The fifth heavy-hole miniband of a Ge/SiGe superlattice with eight layers in 20 nm

At zero in-plane momentum, a heavy hole's envelope u(z) has H = −(d/dz) p (d/dz) + V, with p = (38.1/m) meV nm² for a relative mass m. These model layers repeat without end:

layer | material | d (nm) | V (meV) | m
1 | Si0.3Ge0.7 | 2 | 210 | 0.22
2 | Ge | 3 | 0 | 0.2
3 | Si0.3Ge0.7 | 2 | 210 | 0.22
4 | Ge | 3 | 0 | 0.2
5 | Si0.3Ge0.7 | 2 | 210 | 0.22
6 | Ge | 3.5 | 0 | 0.2
7 | Si0.3Ge0.7 | 2 | 210 | 0.22
8 | Ge | 2.5 | 0 | 0.2

Enclose miniband 5 for all Bloch vectors, in meV.

All bounds are rounded outwards (lower ones down, upper ones up). Widths, gaps and percentages come from the printed bounds.

A free (Neumann) cut lets u jump, so it can only lower the levels. A hard (Dirichlet) one forces u = 0, and can only raise them. Neither leaves any dependence on the Bloch vector. Cutting all eight interfaces leaves boxes with levels V + p(jπ/d)², from j = 0 if free and j = 1 if hard. Here p ≈ 173.18, 190.5, 173.18, 190.5, 173.18, 190.5, 173.18, 190.5 and pπ²/d² ≈ 427.3, 208.9, 427.3, 208.9, 427.3, 153.5, 427.3, 300.8. Rounded outwards, the free levels start 0, 0, 0, 0, 153, 208 and the hard ones 154, 209, 209, 301, 614, 638.

Cutting through the middles of layers 1, 3, 5 and 7 leaves four wells.

between layers | lowest free levels ≥ | lowest hard levels ≤
1 and 3 | 59.4, 209.5 | 88.4, 346.7
3 and 5 | 59.4, 209.5 | 88.4, 346.7
5 and 7 | 50.4, 182.2, 366.0 | 72.0, 284.1, 622.4
7 and 1 | 70.8, 242.5 | 111.0, 431.7

Sorted, these put miniband 5 in [182.2, 284.1] and miniband 6 above 209.5, which doesn't separate them.

Each level is certified by a count. A layer's solution with end values u and w gives ⟨H − E⟩ = a(u² + w²) − 2buw, where q = √(|E − V|/p), a = pq cot qd and b = pq/sin qd (hyperbolic if E < V). Adding these forms gives an exact Schur complement, a cyclic matrix in which neighbouring interfaces couple by −b (the last by +b if u is antiperiodic). So the levels below E number Σ ⌊qd/π⌋, over layers with E > V, plus that matrix's negative pivots (Wittrick–Williams).

By Floquet theory the bottom of miniband 5 is the fifth periodic level. At E = 202.9, with p and q unrounded in the later columns:

layer | E − V | q | qd | a | b
1 | −7.1 | 0.2025 | 0.405 | 91.2733 | 84.2688
2 | 202.9 | 1.0320 | 3.096 | −4318.5154 | 4322.9882
3 | −7.1 | 0.2025 | 0.405 | 91.2733 | 84.2688
4 | 202.9 | 1.0320 | 3.096 | −4318.5154 | 4322.9882
5 | −7.1 | 0.2025 | 0.405 | 91.2733 | 84.2688
6 | 202.9 | 1.0320 | 3.612 | 386.5381 | −433.6636
7 | −7.1 | 0.2025 | 0.405 | 91.2733 | 84.2688
8 | 202.9 | 1.0320 | 2.580 | −312.5355 | 369.2302

From the interface before layer 1, the diagonal is −221.2622, −4227.2421, −4227.2421, −4227.2421, −4227.2421, 477.8114, 477.8114, −221.2622 and the corner entry −369.2302. These rounded entries have pivots −221, −4195, 227, −4258, 161, 434, 44.3, 0.50, of the same signs as the exact ones, so the count is 1 + 3 = 4 and the bottom is above 202.9.

The top of miniband 5 is the fifth antiperiodic level. At E = 209.5:

layer | E − V | q | qd | a | b
1 | −0.5 | 0.0537 | 0.107 | 86.924 | 86.424
2 | 209.5 | 1.0487 | 3.146 | 44807.310 | −44807.755
3 | −0.5 | 0.0537 | 0.107 | 86.924 | 86.424
4 | 209.5 | 1.0487 | 3.146 | 44807.310 | −44807.755
5 | −0.5 | 0.0537 | 0.107 | 86.924 | 86.424
6 | 209.5 | 1.0487 | 3.670 | 341.900 | −395.986
7 | −0.5 | 0.0537 | 0.107 | 86.924 | 86.424
8 | 209.5 | 1.0487 | 2.622 | −349.007 | 402.139

From the interface before layer 1, the diagonal is −262.083, 44894.234, 44894.234, 44894.234, 44894.234, 428.824, 428.824, −262.083 and the corner entry 402.139. These rounded entries have pivots −262, 44923, 201, 44857, 136, 374, 9.3, −7.7, of the same signs as the exact ones, so the count is 3 + 2 = 5 and the top is below 209.5.

Bisecting on the same count gives the levels for each choice of cut:

cut at | bottom ≥ | top ≤ | excess over the last row's width | time
every interface | 153 | 614 | 6949% | –
every barrier | 182.2 | 284.1 | 1458% | 0.97 s
middle of layer 1 only | 202.86 | 209.76 | 5.5% | 0.1 s on average
middle of layer 2 only | 96 | 230 | 1949% | –
middle of layer 3 only | 201.90 | 211.86 | 52% | –
middle of layer 4 only | 94 | 222 | 1857% | –
middle of layer 5 only | 197.5 | 228.0 | 366% | –
middle of layer 6 only | 95 | 213 | 1704% | –
middle of layer 7 only | 193.9 | 219.2 | 287% | –
middle of layer 8 only | 95 | 229 | 1949% | –
no cut | 202.91 | 209.45 | – | 0.1 s

The free cut in layer 7 loses about 9.0 at the bottom. Adding γu² just after it and subtracting γu² just before it changes nothing in the uncut crystal, but makes the bound 200.02 at γ = −38, 202.91 at γ = −77 and 169.09 at γ = −150 meV nm. These γ are chosen from the uncut crystal's edge state, as about half, once and twice its p(du/dz)/u ≈ −76.7 there.

With no cut, the bottom is also at most 202.92 and the top at least 209.44, so the width lies in [6.52, 6.54]. Miniband 4 ends in [94.72, 94.73], so the gap below lies in [108.18, 108.20]. Miniband 6 starts in [230.00, 230.01], so the gap above lies in [20.55, 20.57].